Conditions for an energy difference from 2-RDM bounds: 6 electrons in 6 orbitals of the molecule CCB1CO1 with its C2–B bond stretched to 2.85 Å

The molecule C₃H₇BO (SMILES CCB1CO1, with its heavy atoms numbered from the left), with its C2–B bond stretched from 1.57 to 2.85 Å. Bond lengths in Å: B–O 1.32. We keep 6 electrons in 6 localized RHF/6-31G orbitals, and freeze the other 32. Filled in the mean field: 1 = σ(B–O), 2 = p(O), 3 = σ(C2–B). Empty: 4 = σ*(C2–B), 5 = p(B), 6 = σ*(B–O).

H = Σ h_pq E_pq + ½ Σ (pq|rs)(E_pq E_rs − δ_qr E_ps), where E_pq = a_p†a_q + b_p†b_q, and a and b annihilate up and down electrons. Our bounds are for this finite model, defined by these rounded integrals, with h_pq = h_qp, (pq|rs) = (qp|rs) = (rs|pq) and all others zero. Repulsion integrals under 8 were replaced by their mean field. All energies are in millihartree.
h11 = −3499, h22 = −2893, h33 = −1743, h44 = −1528, h55 = −1991, h66 = −2022, h13 = −45, h14 = −97, h16 = 305, h25 = 227, h34 = 309, h36 = −125, h46 = 130
(11|11) = 825, (11|22) = 644, (11|33) = 264, (11|44) = 264, (11|55) = 435, (11|66) = 617, (22|22) = 687, (22|33) = 223, (22|44) = 225, (22|55) = 395, (22|66) = 506, (33|33) = 413, (33|44) = 407, (33|55) = 329, (33|66) = 305, (44|44) = 444, (44|55) = 311, (44|66) = 295, (55|55) = 476, (55|66) = 448, (66|66) = 548
(12|12) = 65, (14|14) = 10, (15|15) = 14, (16|16) = 133, (25|25) = 74, (26|26) = 24, (34|34) = 142, (35|35) = 35, (36|36) = 23, (45|45) = 26, (46|46) = 19, (56|56) = 35
(11|14) = 40, (11|16) = −137, (11|25) = −82, (11|34) = −86, (11|36) = 46, (11|46) = −44, (22|14) = 38, (22|16) = −131, (22|25) = −128, (22|34) = −64, (22|36) = 34, (22|46) = −29, (33|14) = −16, (33|16) = 39, (33|25) = 38, (33|34) = −11, (33|36) = −20, (33|46) = 16, (44|14) = −17, (44|16) = 32, (44|25) = 30, (44|34) = 38, (44|36) = −13, (44|46) = 15, (55|13) = 12, (55|16) = 26, (55|25) = 30, (55|34) = −113, (66|13) = 8, (66|14) = 18, (66|16) = −42, (66|25) = −23, (66|34) = −103, (66|36) = 22, (66|46) = −18
(12|26) = −17, (12|35) = 13, (12|45) = −11, (12|56) = 31, (13|16) = 14, (13|34) = −12, (14|16) = −27, (14|25) = −17, (15|26) = 16, (15|35) = 10, (15|45) = −8, (15|56) = 12, (16|25) = 75, (16|34) = −22, (16|36) = −8, (16|46) = 11, (23|35) = 9, (23|45) = −8, (24|35) = −8, (25|34) = −19, (25|36) = −8, (25|46) = 9, (35|45) = −30, (35|56) = 17, (36|46) = −19, (45|56) = −14

Let Δ be the energy of the lowest doublet with 5 electrons less that of the lowest singlet with 6, which is an ionization energy within these orbitals. The difference of two lower bounds only estimates Δ. A rigorous window takes each lower bound against the other state's upper bound, so its width is the sum of the two gaps. Which conditions narrow it? The variational 2-RDM (two-electron reduced density matrix) lower bound, or bootstrap, is a semidefinite program. Its unknowns are the one- and two-body moments (expectation values), and it minimizes ⟨H⟩ under conditions that the true state meets. The moments that it finds, the minimizer, need not be those of any state. They can be taken real, and averaged over spin rotations and the changes of orbitals' signs that leave H unchanged. For an open shell, averaging over rotations makes the program smaller but the bound weaker. We start with the sum rules ⟨N⟩ = 6, ⟨E_pq N⟩ = 6⟨E_pq⟩ and ⟨S²⟩ = 0 for the singlet, or ⟨N⟩ = 5, ⟨E_pq N⟩ = 5⟨E_pq⟩ and ⟨S²⟩ = ¾ for the doublet, and with ⟨O†O⟩ ≥ 0 for every O that removes two electrons (the P condition), adds two (Q) or moves one (G). At each step we try further conditions, going on to larger ones, up to a limit, if none gains much. We shortlist them by their results, and from that list keep for both states the cheapest that narrows the window at least two thirds as much as the best. Where a cost differs between the states we give the larger.

For orbital 1, say, α1 = a1†a1, β1 = b1†b1, α1′ = 1 − α1, n1 = E11, m1 = 2 − n1, S1 is its spin, and s1 and d1 project on single and double occupation. Numbers are computed in floating point unless they are called proved. Proved bounds are rounded outwards. Unproved energies and gains can be off by 1 in their last digit, as we round them so that they add up. Working uses the printed numbers, an expectation value given without working uses the unrounded moments, and a 0 may be a small number rounded.

The upper bounds come from trial states. Their main configurations are given as the number of electrons in each orbital, with their weights rounded down.
With 6 electrons, the lowest singlet eigenvector is at −10021.997, with 222000 89.4%, 220200 7.8%, 112011 0.54%, 202020 0.43%, 212010 0.32%, 221100 0.32%.
With 5 electrons, the lowest doublet eigenvector is at −9639.253, with 221000 94.3%, 211010 2.5%, 201020 0.77%, 111011 0.69%, 122000 0.67%, 021002 0.29%.
They put Δ at 382.744.

Step 1. P, Q and G leave gaps of 4.168 and 3.668. So the difference of the two lower bounds has an error of +0.500, and the window on Δ has width 7.836.

We look at the singlet. We show a few of the moments, rounded, in units of 10⁻⁴. We mostly pick ones that differ a lot from the trial state's, or that a test below depends on.
moment | meaning | trial state | minimizer
m1n6 | holes in σ(B–O) times electrons in σ*(B–O) | 193 | 228
m2m3 | holes in p(O) times holes in σ(C2–B) | 72 | 234
m2n6 | holes in p(O) times electrons in σ*(B–O) | 77 | 115
m3n5 | holes in σ(C2–B) times electrons in p(B) | 106 | 308
E53² | a pair from σ(C2–B) to p(B) | −517 | −899
E51E62 | electrons from σ(B–O) to p(B) and from p(O) to σ*(B–O) | 380 | 183
E53E32 | electrons from σ(C2–B) to p(B) and from p(O) to σ(C2–B) | 43 | 0
Against the trial state, the minimizer changes the terms of H that move no electrons by +5.10. Among the others, it saves most on moving two electrons from σ(B–O) and p(O) to p(B) and σ*(B–O) (−1.90), then a pair from σ(C2–B) to p(B) (−1.34), then a pair from σ(B–O) to σ*(B–O) (−1.28).
With K = n4 + n5 + n6 electrons excited, ⟨K(K − 1)⟩/⟨K⟩ would be 1 for double excitations alone. It is 1.03 in the trial state and 1.26 in the minimizer, whose excitations come in larger bunches.

To find the numbered tests, we scan thousands of simple inequalities at the minimizer, and pick a few that it breaks, favouring short ones with a large estimated gain.

(1) X = α1′ + α2′ − α6 takes integer values, so X(X − 1) ≥ 0.
⟨½X(X − 1)⟩ = ⟨α6 + α1′α2′ − α1′α6 − α2′α6⟩ = 76 + 13 − 72 − 23 = −6, which is impossible. The trial state gives 3.8.

Erdahl's T1 condition is ⟨O†O + OO†⟩ ≥ 0 for any sum O of products of three annihilators. The three-body terms cancel.
(2) This tests the amplitude for moving an electron from p(O) to p(B) with the T1 operators u = a3a4b5, v = a2b3a4 and w = a3b4a5, writing (u,v) for ⟨u†v + vu†⟩.
(u,u) = ⟨α3α4β5 + α3′α4′β5′⟩ = ⟨α3′ − α3′α4 − α3′β5 + α4β5⟩ = 849 − 832 − 83 + 72 = 6
(v,v) = ⟨α2β3α4 + α2′β3′α4′⟩ = ⟨α4 + α2′β3′ − α2′α4 − β3′α4⟩ = 842 + 70 − 48 − 817 = 47
(w,w) = ⟨α3β4α5 + α3′β4′α5′⟩ = ⟨α3′ − α3′β4 − α3′α5 + β4α5⟩ = 849 − 817 − 71 + 72 = 33
(u,v) = ⟨−a3†b5†b3a2⟩ = 28
(u,w) = ⟨−a4†b5†b4a5⟩ = −25
(v,w) = 0
For O = 2u − v + w, (O,O) = 4(6) + 47 + 33 − 4(28) + 4(−25) − 2(0) = −108, which is impossible. The trial state gives 44.

We look at the doublet.
moment | meaning | trial state | minimizer
m2 | holes in p(O) | 518 | 668
m1n5 | holes in σ(B–O) times electrons in p(B) | 89 | 130
m2n5 | holes in p(O) times electrons in p(B) | 674 | 820
S2·S3 | spin correlation of p(O) and σ(C2–B) | −72 | −122
E52 | an electron from p(O) to p(B) | 1871 | 1926
Against the trial state, the minimizer changes the terms of H that move no electrons by +4.67. Among the others, it saves most on moving an electron from p(O) to p(B) (−1.70), then a pair from σ(B–O) to σ*(B–O) (−1.48), then two electrons from σ(B–O) and p(O) to p(B) and σ*(B–O) (−0.95).

(3) X = β1′ + α2′ + β2′ − α5 − β5 takes integer values, so X(X − 1) ≥ 0.
⟨½X(X − 1)⟩ = ⟨α5 + β5 + β1′α2′ + β1′β2′ − β1′α5 − β1′β5 + α2′β2′ − α2′α5 − β2′α5 − α2′β5 − β2′β5 + α5β5⟩ = 289 + 289 + 34 + 15 − 37 − 28 + 102 − 283 − 127 − 127 − 283 + 112 = −44, which is impossible. The trial state gives 5.2.

Braces limit O to some orbitals. Three sets in braces give the orbitals for each of O's three factors. Doublet or quartet limits O to that spin. We can ask that a few orbitals have a positive reduced density matrix, with only the electron numbers and spins that the other orbitals can complete. Its higher moments are new unknowns, shared with any other condition on those orbitals.
A condition's cost is its number of Lagrange multipliers: one for an equation or inequality, and r(r + 1)/2 for each spin block with r rows, which makes 2034 for P, Q and G. Its gain is the rise in the bound when we add it and solve again.
To search for good orbitals for a type of condition, we estimate the gains of many choices for one state, solve with up to three of the most promising, and list the best for that state. Other candidates may just take the orbitals of a numbered test. In all we solve with 16 conditions, and list 8.
condition | cost | singlet's gain | doublet's gain | error | width
T1 on {3}{4}{2,5} | 13 | 0.306 | 0.000 | +0.194 | 7.530
quartet T1 on {1,2,3,4,5} | 55 | 0.340 | 0.090 | +0.250 | 7.406
(3) for every choice of orbitals | 60 | 0.058 | 0.282 | +0.724 | 7.496
density matrix of {1,2,6} | 105 | 0.183 | 0.198 | +0.515 | 7.455
density matrix of {3,4,5} | 105 | 0.768 | 0.560 | +0.292 | 6.508
quartet T1 | 210 | 0.631 | 0.582 | +0.451 | 6.623
T1 on {2,3,4,5} | 220 | 0.944 | 0.504 | +0.060 | 6.388
T1 on {2,3}{3,4,5}{1,2,4,5} | 480 | 1.299 | 0.577 | −0.222 | 5.960
We keep the density matrix of {3,4,5}, and the gaps become 3.400 and 3.108.

Step 2. The singlet has the larger gap.
moment | meaning | trial state | minimizer
d6 | σ*(B–O) doubly occupied | 33 | 46
n5 | electrons in p(B) | 258 | 326
m3n5 | holes in σ(C2–B) times electrons in p(B) | 106 | 212
S2·S6 | spin correlation of p(O) and σ*(B–O) | 11 | 17
E51E62 | electrons from σ(B–O) to p(B) and from p(O) to σ*(B–O) | 380 | 191

T2 is like T1, but for products of a creator followed by two annihilators. The negative eigenvalues of the whole T1 matrix, over spin orbitals, add up to −764 in those units, with most weight on products of the orbitals 345 (10%), 234 (8%), 245 (8%) and 136 (7%). Those of T2 add up to −3553, led by 5†34 (3%), 3†35 (3%), 3†25 (3%) and 4†34 (3%).

(4) W = S1·S6 − S2·S6 vanishes unless σ*(B–O) has an unpaired electron. If only orbital 1 has one too, W ≥ −¾, and if only 2 has, W ≥ −¼. If both have, W is 0 in the quartet and ±½√3 in the doublets. So, rounding down, W ≥ −⅞ s6.
⟨⅞ s6 + S1·S6 − S2·S6⟩ = ⅞(63) + (−45) − 17 ≈ −6.9, which is impossible. The trial state gives 9.7. Mixing in 6.9/16.6 ≈ 42% of the trial state would repair it, so alone it can close at most that much of the gap.

(5) The spin of σ*(B–O) can't pair fully with σ(B–O) and p(B) at once. They have spin j ≤ 1, and its product with a spin ½ is at least −(j + 1)/2. So S6·(S1 + S5) ≥ −s6.
⟨s6 + S1·S6 + S5·S6⟩ = 63 + (−45) + (−24) = −6, which is impossible. The trial state gives 14.7. So alone it can close at most 6/20.7 ≈ 29% of the gap.

We solve with 17 conditions, and list 9.
condition | cost | singlet's gain | doublet's gain | error | width
(4) alone | 1 | 0.035 | 0.000 | +0.257 | 6.473
(5) alone | 1 | 0.018 | 0.000 | +0.274 | 6.490
T2 on {1,2} | 39 | 0.000 | 0.000 | +0.292 | 6.508
density matrix of {1,2,6} | 105 | 0.054 | 0.030 | +0.268 | 6.424
density matrix of {1,5,6} | 105 | 0.096 | 0.052 | +0.248 | 6.360
density matrix of {1,3,4} | 105 | 0.221 | 0.012 | +0.083 | 6.275
quartet T1 | 210 | 0.469 | 0.439 | +0.262 | 5.600
T1 on {1,3,4,6} | 220 | 0.401 | 0.209 | +0.100 | 5.898
T1 on {2,5}{1,3,4}{3,4,6} | 484 | 1.122 | 0.721 | −0.109 | 4.665
We keep T1 on {2,5}{1,3,4}{3,4,6}, and the gaps become 2.278 and 2.387.

Step 3. The doublet has the larger gap. The unit is now 10⁻⁵.
moment | meaning | trial state | minimizer
d5 | p(B) doubly occupied | 818 | 1102
m2n5 | holes in p(O) times electrons in p(B) | 6737 | 7971
S2·S3 | spin correlation of p(O) and σ(C2–B) | −716 | −1114
S3·S5 | spin correlation of σ(C2–B) and p(B) | 526 | 841
E52 | an electron from p(O) to p(B) | 18709 | 19325

(6) W = 3 S2·S5 − 5 S3·S5 vanishes unless p(B) has an unpaired electron. If only orbital 2 has one too, W ≥ −9/4, and if only 3 has, W ≥ −5/4. If both have, W is −½ in the quartet and −3 or 4 in the doublets. So W ≥ −3 s5.
⟨3 s5 + 3 S2·S5 − 5 S3·S5⟩ = 3(3527) + 3(−2397) − 5(841) = −815, which is impossible. The trial state gives 963.

(7) X = α2′ + β2′ − α5 takes integer values, so X(X − 1) ≥ 0.
⟨½X(X − 1)⟩ = ⟨α5 + α2′β2′ − α2′α5 − β2′α5⟩ = 2866 + 1039 − 2792 − 1194 = −81, which is impossible. The trial state gives 39. So alone it can close at most 81/120 ≈ 68% of the gap.

T2′ extends T2 by letting each of its two squares add its own single annihilators, on any of the same orbitals, to O.
We solve with 29 conditions, and list 11. From a long list like this one we also drop some at random, but never the best of all for that state.
condition | cost | singlet's gain | doublet's gain | error | width
(7) alone | 1 | 0.000 | 0.100 | −0.009 | 4.565
quartet T1 on {1,3,4,5,6} | 55 | 0.019 | 0.001 | −0.127 | 4.645
density matrix of {2,3,5} | 105 | 0.177 | 0.367 | +0.081 | 4.121
(6) for every choice of orbitals | 120 | 0.047 | 0.051 | −0.105 | 4.567
quartet T2 on {1,3,5,6} | 300 | 0.211 | 0.052 | −0.268 | 4.402
density matrices of {1,3,6}, {2,3,5}, {2,4,5} and {2,5,6} | 420 | 0.408 | 0.560 | +0.043 | 3.697
T2 on {1,3,6} | 423 | 0.083 | 0.007 | −0.185 | 4.575
density matrix of {2,3,5,6} | 860 | 0.419 | 0.695 | +0.167 | 3.551
T1 on {1,2,4,5,6} | 875 | 0.140 | 0.548 | +0.299 | 3.977
all of T1 | 2695 | 1.393 | 1.303 | −0.199 | 1.969
T2′ on {1,2,3,5} | 2928 | 0.432 | 0.256 | −0.285 | 3.977
We keep all of T1, and the gaps become 0.885 and 1.084. The window is narrower, but the two errors cancel less well than before.

Step 4. The doublet has the larger gap. The unit is now 10⁻⁴.
moment | meaning | trial state | minimizer
m2 | holes in p(O) | 518 | 552
S2·S3 | spin correlation of p(O) and σ(C2–B) | −72 | −88
S3·S5 | spin correlation of σ(C2–B) and p(B) | 53 | 64
E52 | an electron from p(O) to p(B) | 1871 | 1891
E61² | a pair from σ(B–O) to σ*(B–O) | −1064 | −1117

We solve with 12 conditions, and list 6.
condition | cost | singlet's gain | doublet's gain | error | width
quartet T1 | 210 | 0.000 | 0.000 | −0.199 | 1.969
quartet T2 on {1,2,3,4} | 300 | 0.000 | 0.000 | −0.199 | 1.969
T2 on {1,2,3} | 423 | 0.000 | 0.000 | −0.199 | 1.969
T1 on {1,2,3,4,5} | 875 | 0.000 | 0.000 | −0.199 | 1.969
density matrices of {1,3,4,6} and {2,3,4,5} | 1720 | 0.229 | 0.141 | −0.287 | 1.599
quartet T2 | 4095 | 0.139 | 0.052 | −0.286 | 1.778
We keep the density matrices of {1,3,4,6} and {2,3,4,5}, and the gaps become 0.656 and 0.943. The window is narrower, but the two errors cancel less well than before.

In one more step we find no promising test that differs much from the earlier ones. We solve with 4 conditions, but the one that we would keep narrows the window by only 9%. We stop without it.

For comparison, P, Q and G would leave 0.885 and 1.089 with all of T1 at a cost of 2695, or 0.119 and 0.198 with all of T2′ at a cost of 30201.

For the member of the multiplet with Sz = S, which S₊ annihilates, instead of the average over rotations, P, Q and G alone would cost 5772 and leave an energy gap of 1.547 for the doublet.

For the conditions that we kept, the Lagrange multipliers write H as a constant plus terms with nonnegative expectation values (a sum-of-squares certificate, too long to print). Rounding them and the trial states, checking in exact arithmetic and rounding the result outwards proves −10022.653 ≤ E(singlet) ≤ −10021.997 and −9640.196 ≤ E(doublet) ≤ −9639.253.
So 381.801 ≤ Δ ≤ 383.400.